Which solvable potential comes closest to the Lorentzian-screened Coulomb potential?

In the continuum in three dimensions, H = −½∇² + V(r) in atomic units, with V(r) = −1/(r(1 + 0.004r²)). With n radial nodes, bound the levels (n = 0, ℓ = 3), (n = 1, ℓ = 2), (n = 2, ℓ = 1) and (n = 3, ℓ = 0) by pointwise comparison with solvable potentials. Errors, in brackets, are relative to the binding energy.

Bounds are rounded outwards (lower ones down, upper ones up). Errors and the gap come from the printed numbers.

Let U be V plus the centrifugal term. If U − W ≥ c everywhere, min–max puts each level above c plus W's level, and U − W ≤ c puts it below. Each c is proved in interval arithmetic, for rounded parameters. Only some of the forms tried are listed. On each side the last is the best, leaving aside any that barely improves on a simpler one. Errors are measured from the middle of the node count's interval.

For n = 0, ℓ = 3, U = −1/(r(1 + 0.004r²)) + 6/r², and a validated node count gives −0.0016646 < E < −0.0016645.
- The Pöschl–Teller form, W = ½[α²s(s − 1)/sinh²(αr) − α²b(b + 1) sech²(αr)], has the level ½[−α²(b − s − 2n)²] if b > s + 2n. With α = 0.09, s = 2.79 and b = 3.47: W = 0.020226105/sinh²(0.09r) − 0.062819145 sech²(0.09r) and U − W ≥ −0.000085, tightest at r ≈ 9.2 and 22. Adding ½[−(0.09·0.68)²] ≈ −0.001873 gives E ≥ −0.00196 (18%).
- Pöschl–Teller, with α = 0.1, s = 4 and b = 4.48: W = 0.06/sinh²(0.1r) − 0.122752 sech²(0.1r) and U − W ≤ 0.000601, tightest at r ≈ 14 and 54. Adding ½[−(0.1·0.48)²] ≈ −0.001152 gives E ≤ −0.00055 (67%).
- The Eckart form, W = ½[s(s − 1)α²/sinh²(αr) − bα coth(αr)], has the level ½[−b²/(2n + 2s)² − α²(n + s)²] if b > 2α(n + s)². With α = 0.07, s = 4.45 and b = 3.38: W = 0.037613625/sinh²(0.07r) − 0.1183 coth(0.07r) and U − W ≤ 0.1190168, tightest at r ≈ 21. Adding ½[−(3.38/8.9)² − 0.3115²] ≈ −0.12063076 gives E ≤ −0.001613 (3.1%).
The gap is 21%. This is how far the two best curves lie from U:
r | 8 | 13 | 19 | 30 | 45
probability inside r | 2% | 17% | 48% | 85% | 98%
Pöschl–Teller, below | 0.000305 | 0.000286 | 0.000049 | 0.000261 | 0.000658
Eckart, above | 0.000057 | 0.000079 | 0.000003 | 0.000020 | 0.000038

For n = 1, ℓ = 2, U = −1/(r(1 + 0.004r²)) + 3/r², and a validated node count gives −0.003498 < E < −0.003497.
- Pöschl–Teller, with α = 0.095, s = 1.86 and b = 4.46: W = 0.007218195/sinh²(0.095r) − 0.109886595 sech²(0.095r) and U − W ≥ −0.003235, tightest at r ≈ 4.9 and 23. Adding ½[−(0.095·0.6)²] ≈ −0.001625 gives E ≥ −0.00486 (39%).
- Eckart, with α = 0.055, s = 3 and b = 2.49: W = 0.009075/sinh²(0.055r) − 0.068475 coth(0.055r) and U − W ≥ 0.06821, tightest at r ≈ 11 and 41. Adding ½[−(2.49/8)² − 0.22²] ≈ −0.072638 gives E ≥ −0.00443 (27%).
- Eckart, with α = 0.057, s = 3.23 and b = 2.72: W = 0.01170111105/sinh²(0.057r) − 0.07752 coth(0.057r) and U − W ≤ 0.077587, tightest at r ≈ 120. Adding ½[−(2.72/8.46)² − 0.24111²] ≈ −0.080752 gives E ≤ −0.00316 (9.6%).

For n = 2, ℓ = 1, U = −1/(r(1 + 0.004r²)) + 1/r², and a validated node count gives −0.004261 < E < −0.004260.
- Eckart, with α = 0.052, s = 2 and b = 2.45: W = 0.002704/sinh²(0.052r) − 0.0637 coth(0.052r) and U − W ≥ 0.062772, tightest at r ≈ 9.9 and 38. Adding ½[−(2.45/8)² − 0.208²] ≈ −0.068527 gives E ≥ −0.00576 (35%).
- Eckart, with α = 0.049, s = 2.1 and b = 2.34: W = 0.002773155/sinh²(0.049r) − 0.05733 coth(0.049r) and U − W ≤ 0.057333, tightest at r ≈ 21 and ∞. Adding ½[−(2.34/8.2)² − 0.2009²] ≈ −0.060897 gives E ≤ −0.00356 (16%).

For n = 3, ℓ = 0, U = −1/(r(1 + 0.004r²)), and a validated node count gives −0.004527 < E < −0.004526.
- Eckart, with α = 0.051, s = 1 and b = 2.44: W = −0.06222 coth(0.051r) and U − W ≥ 0.060966, tightest at r ≈ 9.8 and 37. Adding ½[−(2.44/8)² − 0.204²] ≈ −0.067321 gives E ≥ −0.00636 (41%).
- Eckart, with α = 0.044, s = 1.03 and b = 2.1: W = 0.0000299112/sinh²(0.044r) − 0.0462 coth(0.044r) and U − W ≤ 0.046294, tightest at r ≈ 23 and ∞. Adding ½[−(2.1/8.06)² − 0.17732²] ≈ −0.049663 gives E ≤ −0.00336 (26%).

By these comparisons, the step from (n = 3, ℓ = 0) up to (n = 2, ℓ = 1) is between −0.0024 and 0.0028, which leaves their order open.